Band minimum with Rashba spin–orbit coupling and a Zeeman term, in a centred rectangular lattice with plane group c2mm

A spin-½ particle in the infinite plane has H = p² + 0.5 p₁σy − 0.5 p₂σx + 0.05 σz + V, where p₁ and p₂ are the components of −i∇ along ∇x and across it (on the side of ∇y), and

V = −1.5 C₁ − C₂
C₁ = cos 2x
C₂ = cos 3x cos y

The coordinates are the phases bᵢ·r of the conventional cell's reciprocal basis, so ∇² = ∂x² + 2∂y², with energies in units of ħ²b₁²/2m. Reciprocal vectors G = (h, j) have integer entries with h + j even, and |G|² = h² + 2j². Bound its least energy E₁ over all Bloch vectors.

Bounds are rounded outwards (lower ones down, upper ones up), and squared distances are rounded up. Percentages come from the printed numbers.

Term by term, V ≥ v = −(1.5×1 + 1×1) = −2.5. First bound E₀, the least energy of p² + V, whose eigenfunction is positive and so fully symmetric.

function | t = p² | mean square
f₁ = 1 | 0 | 1
f₂ = cos x cos y | 3 | 1/4
f₃ = cos 2x | 4 | 1/2
f₄ = cos 3x cos y | 11 | 1/4
f₅ = cos 4x | 16 | 1/2
f₆ = cos 5x cos y | 27 | 1/4

C₁f₁ = f₃
C₂f₁ = f₄
Vf₁ = −1.5 f₃ − f₄
C₁f₃ = (1/2) f₁ + (1/2) f₅
C₂f₃ = (1/2) f₂ + (1/2) f₆
Vf₃ = −0.75 f₁ − 0.5 f₂ − 0.75 f₅ − 0.5 f₆

Orthogonal to f₁ and f₃, p² + V ≥ t + v ≥ 3 − 2.5 = 0.5. So E = −0.303 is a lower bound if the Schur complement of p² + V − E on f₁ and f₃ is nonnegative. Each other function lowers that by at most the product of its couplings over t + v − E, which leaves [[a, b], [b, c]], with
a = 0.303 − 0.25/8.803 ≥ 0.2746
c = 2.1515 − 0.0625/0.803 − 0.28125/13.803 − 0.0625/24.803 ≥ 2.0507
b = −0.75
As a > 0 and ac ≥ b², E₀ ≥ −0.303. From above, f₁ + u f₃ has energy (−1.5 u + 2 u²)/(1 + 0.5 u²), and u = 0.35 gives E₀ ≤ −0.263. More functions give −0.29336 ≤ E₀ ≤ −0.29335.

Without V the least energy is min [p² − √(0.25 p² + 0.0025)] = −0.0725, so E₁ ≥ −2.5725. Multiplying the minimizing spinor plane wave by that eigenfunction gives E₁ ≤ E₀ − 0.0725 ≤ −0.3658. Completing squares, H = (p₁ + 0.25σy)² + (p₂ − 0.25σx)² − 0.125 + 0.05σz + V. A gauge field, even a matrix one, can't bring the kinetic energy below that of the spinor's modulus, so this diamagnetic inequality gives E₁ ≥ E₀ − 0.125 − 0.05 ≥ −0.4684. Or give a share s of p² to the spin terms and the rest to V, and add the two parts' least energies. These rows include the best of s = 0.1, 0.2, …, 0.9:

s | spin part ≥ | lattice part ≥ | E₁ ≥
0.1 | −0.6260 | −0.3237 | −0.9497
0.3 | −0.2114 | −0.4073 | −0.6187
0.5 | −0.1300 | −0.5463 | −0.6763

V's symmetries, with the spin turned to match and time reversed for each reflection, leave 1/4 of the zone, a quadrilateral with corners Γ = (0, 0), (1, 0), (1, 1/4) and (0, 3/4). Keep 86 spinor waves, and use H ≥ p² − 0.5 |p| − 2.55 on the rest, with |p| ≥ |G| − max |k|, in a Schur complement at energy 1.2, to get a lower matrix. Cut the domain into cells, and let μ be the lower matrix's least eigenvalue at k, which is at most the lowest band there. For any point c, μ − |k − c|² is concave in k, so its least value at the corners bounds the whole cell. With rounded entries, eight triangles give E₁ ≥ −0.4268:

corners | μ there | c | squared distance to c | least difference
Γ, (1/2, 0), (1/2, 1/8) | −0.3593, −0.3174, −0.3077 | (0.21, 0.04) | 0.0473, 0.0873, 0.0986 | −0.4066
Γ, (1/2, 1/8), (1/4, 1/4) | −0.3593, −0.3077, −0.3448 | (0.19, 0.08) | 0.0489, 0.1002, 0.0614 | −0.4082
Γ, (1/2, 1/2), (0, 3/8) | −0.3593, −0.0538, −0.2970 | (0.15, 0.15) | 0.0675, 0.3675, 0.1238 | −0.4268
(0, 3/8), (1/2, 1/2), (0, 3/4) | −0.2970, −0.0538, −0.0403 | (0.03, 0.39) | 0.0014, 0.2451, 0.2601 | −0.3004
(1/4, 1/4), (1/2, 1/8), (1/2, 1/2) | −0.3448, −0.3077, −0.0538 | (0.33, 0.21) | 0.0096, 0.0434, 0.1971 | −0.3544
(1/2, 0), (1, 0), (1/2, 1/8) | −0.3174, −0.0509, −0.3077 | (0.5, 0.04) | 0.0032, 0.2532, 0.0145 | −0.3222
(1/2, 1/8), (1, 0), (1, 1/4) | −0.3077, −0.0509, −0.0403 | (0.52, 0.12) | 0.0005, 0.2592, 0.2642 | −0.3101
(1/2, 1/8), (1, 1/4), (1/2, 1/2) | −0.3077, −0.0403, −0.0538 | (0.5, 0.14) | 0.0005, 0.2742, 0.2592 | −0.3145

Ritz's value at about (0.002, 0.160), found by the bisection below, gives E₁ ≤ −0.380665. The slack is the distance to the best upper bound, as a share of E₀ − E₁ ≈ 0.0873. Now bisect the worst cell repeatedly, each half keeping its parent's bound if that is better. Here the corner values and distances aren't rounded.

method | E₁ ≥ | slack | time
diamagnetic | −0.4684 | 100% | –
sharing, s = 0.3 | −0.6187 | 273% | –
two triangles | −0.5759 | 224% | 9 ms
eight triangles | −0.4252 | 51% | 51 ms
30 triangles | −0.38128 | 0.70% | 0.3 s
120 triangles | −0.380676 | 0.013% | 1.1 s

So −0.380676 ≤ E₁ ≤ −0.380665. At Γ the band is at least −0.3593, so the minimum isn't there. The spin terms gain between 1.20 and 1.21 times what they do without V. At other couplings:

spin–orbit terms times | E₀ − E₁ | without V | a near-best k
0.5 | [0.0538, 0.0539] | 0.0500 | (0, 0)
1 | [0.0873, 0.0874] | 0.0725 | (0.002, 0.16)
1.5 | [0.1777, 0.1778] | 0.1451 | (0, 0.26)